Completing the square for a sextic potential in three dimensions

(a) A particle in three dimensions has H = −∇² + V with V = r⁶ + r⁴ + r²/2 (ħ²/2m = 1). E₀ is its lowest energy with angular momentum ℓ = 1. Bound E₀ from below by factorizing H, and from above by a trial state.
(b) As in (a), with V = r⁶ + 4r⁴ + r²/2.

Bounds are rounded outwards (lower ones down, upper ones up). Gaps, and the percentages by which bounds miss, come from the rounded numbers as printed.

(a) Writing ψ = rYf(r), with Y a spherical harmonic, makes f a radial function in 5 dimensions, with ∇²f = f″ + 4f′/r and weight r⁴.

For real W(r), integrating ‖f′ + Wf‖² by parts gives H = A†A + U, with A = d/dr + W and U = V + div W − W², where div W = W′ + 4W/r (it is enough to treat f that vanish near r = 0). As A†A ≥ 0, E₀ ≥ inf U, and a number lies under U if the difference can be written with no negative term.

With W = ar, U = r⁶ + r⁴ + (1/2 − a²)r² + 5a, and inf U is largest near a = 2.41. For W = 5r/2,
  div W = 25/2 and W² = 25r²/4
  U = r⁶ + r⁴ − 23r²/4 + 25/2
  U − 26/3 = r⁶ + r⁴ − 23r²/4 + 23/6 = r²(r² − 1)² + 3(r² − 9/8)² + 7/192 ≥ 0
so E₀ ≥ 26/3 > 8.666.

With W = br³ + ar, U = (1 − b²)r⁶ + (1 − 2ab)r⁴ + (−a² + 7b + 1/2)r² + 5a, and inf U is largest near a = 1.99 and b = 0.631. For W = 19r³/30 + 2r,
  div W = 133r²/30 + 10 and W² = 361r⁶/900 + 38r⁴/15 + 4r²
  U = 539r⁶/900 − 23r⁴/15 + 14r²/15 + 10
  U − 4018/405 = 539r⁶/900 − 23r⁴/15 + 14r²/15 + 32/405 = (r² − 4/3)²(539r²/900 + 227/5400) + (13/600)(r² − 4/9)² ≥ 0
so E₀ ≥ 4018/405 > 9.920.

Upper bound. The mean energy of any trial state is at least E₀. The state f = e^(−ar²/2) has ⟨rⁿ⁺²⟩/⟨rⁿ⟩ = (n + 5)/(2a), and kinetic energy 5a/2. So ⟨H⟩ = 5a/2 + 315/(8a³) + 35/(4a²) + 5/(4a), which has a minimum near a = 2.91, and a = 3 gives E₀ ≤ 15/2 + 35/24 + 35/36 + 5/12 = 745/72 < 10.348.

A more flexible state does better. Take f = (1 + 4r²/3)φ with φ = e^(−2r²), so that f′/φ = −16r³/3 − 4r/3. Averaging over the normalized φ², ⟨rⁿ⁺²⟩/⟨rⁿ⟩ = (n + 5)/8, so ⟨r²⟩ = 5/8, ⟨r⁴⟩ = 35/64, ⟨r⁶⟩ = 315/512, ⟨r⁸⟩ = 3465/4096 and ⟨r¹⁰⟩ = 45045/32768. Then
  norm = ⟨16r⁴/9 + 8r²/3 + 1⟩ = 35/36 + 5/3 + 1 = 131/36
  kinetic = ⟨256r⁶/9 + 128r⁴/9 + 16r²/9⟩ = 35/2 + 70/9 + 10/9 = 475/18
  potential = ⟨16r¹⁰/9 + 40r⁸/9 + 41r⁶/9 + 7r⁴/3 + r²/2⟩ = 5005/2048 + 1925/512 + 1435/512 + 245/192 + 5/16 = 65095/6144
and E₀ ≤ (475/18 + 65095/6144)/(131/36) < 10.164.

So 9.920 ≤ E₀ ≤ 10.164, a gap of 2.4% of the height above the bottom of the well. Numerically (uncertified) E₀ ≈ 10.1268. On the same scale the lower bounds 8.666 and 9.920 miss it by 14% and 2.0%, and the upper bounds 10.348 and 10.164 by 2.2% and 0.37%. In the numerical state, and for the last W, ⟨A†A⟩ makes up 2% of E₀ − 4018/405 and ⟨U − 4018/405⟩ the other 98%.

(b) With W = ar, U = r⁶ + 4r⁴ + (1/2 − a²)r² + 5a, and inf U is largest near a = 3.03. For W = 3r,
  div W = 15 and W² = 9r²
  U = r⁶ + 4r⁴ − 17r²/2 + 15
  U − 56/5 = r⁶ + 4r⁴ − 17r²/2 + 19/5 = r²(r² − 1)² + 6(r² − 19/24)² + 19/480 ≥ 0
so E₀ ≥ 56/5 = 11.2.

Upper bound. The state f = e^(−ar²/2) has ⟨rⁿ⁺²⟩/⟨rⁿ⟩ = (n + 5)/(2a), and kinetic energy 5a/2. So ⟨H⟩ = 5a/2 + 315/(8a³) + 35/a² + 5/(4a), which has a minimum near a = 3.51, and a = 7/2 gives E₀ ≤ 35/4 + 45/49 + 20/7 + 5/14 = 2525/196 < 12.883.

A more flexible state does better. Take f = (1 + 2r²)φ with φ = e^(−5r²/2), so that f′/φ = −10r³ − r. Averaging over the normalized φ², ⟨rⁿ⁺²⟩/⟨rⁿ⟩ = (n + 5)/10, so ⟨r²⟩ = 1/2, ⟨r⁴⟩ = 7/20, ⟨r⁶⟩ = 63/200, ⟨r⁸⟩ = 693/2000 and ⟨r¹⁰⟩ = 9009/20000. Then
  norm = ⟨4r⁴ + 4r² + 1⟩ = 7/5 + 2 + 1 = 22/5
  kinetic = ⟨100r⁶ + 20r⁴ + r²⟩ = 63/2 + 7 + 1/2 = 39
  potential = ⟨4r¹⁰ + 20r⁸ + 19r⁶ + 6r⁴ + r²/2⟩ = 9009/5000 + 693/100 + 1197/200 + 21/10 + 1/4 = 42667/2500
and E₀ ≤ (39 + 42667/2500)/(22/5) < 12.743.

So 11.200 ≤ E₀ ≤ 12.743, a gap of 12% of the height above the bottom of the well. Numerically (uncertified) E₀ ≈ 12.7089. On the same scale the lower bound misses it by 12%, and the upper bounds 12.883 and 12.743 by 1.4% and 0.27%. In the numerical state, ⟨A†A⟩ makes up 16% of E₀ − 56/5 and ⟨U − 56/5⟩ the other 84%.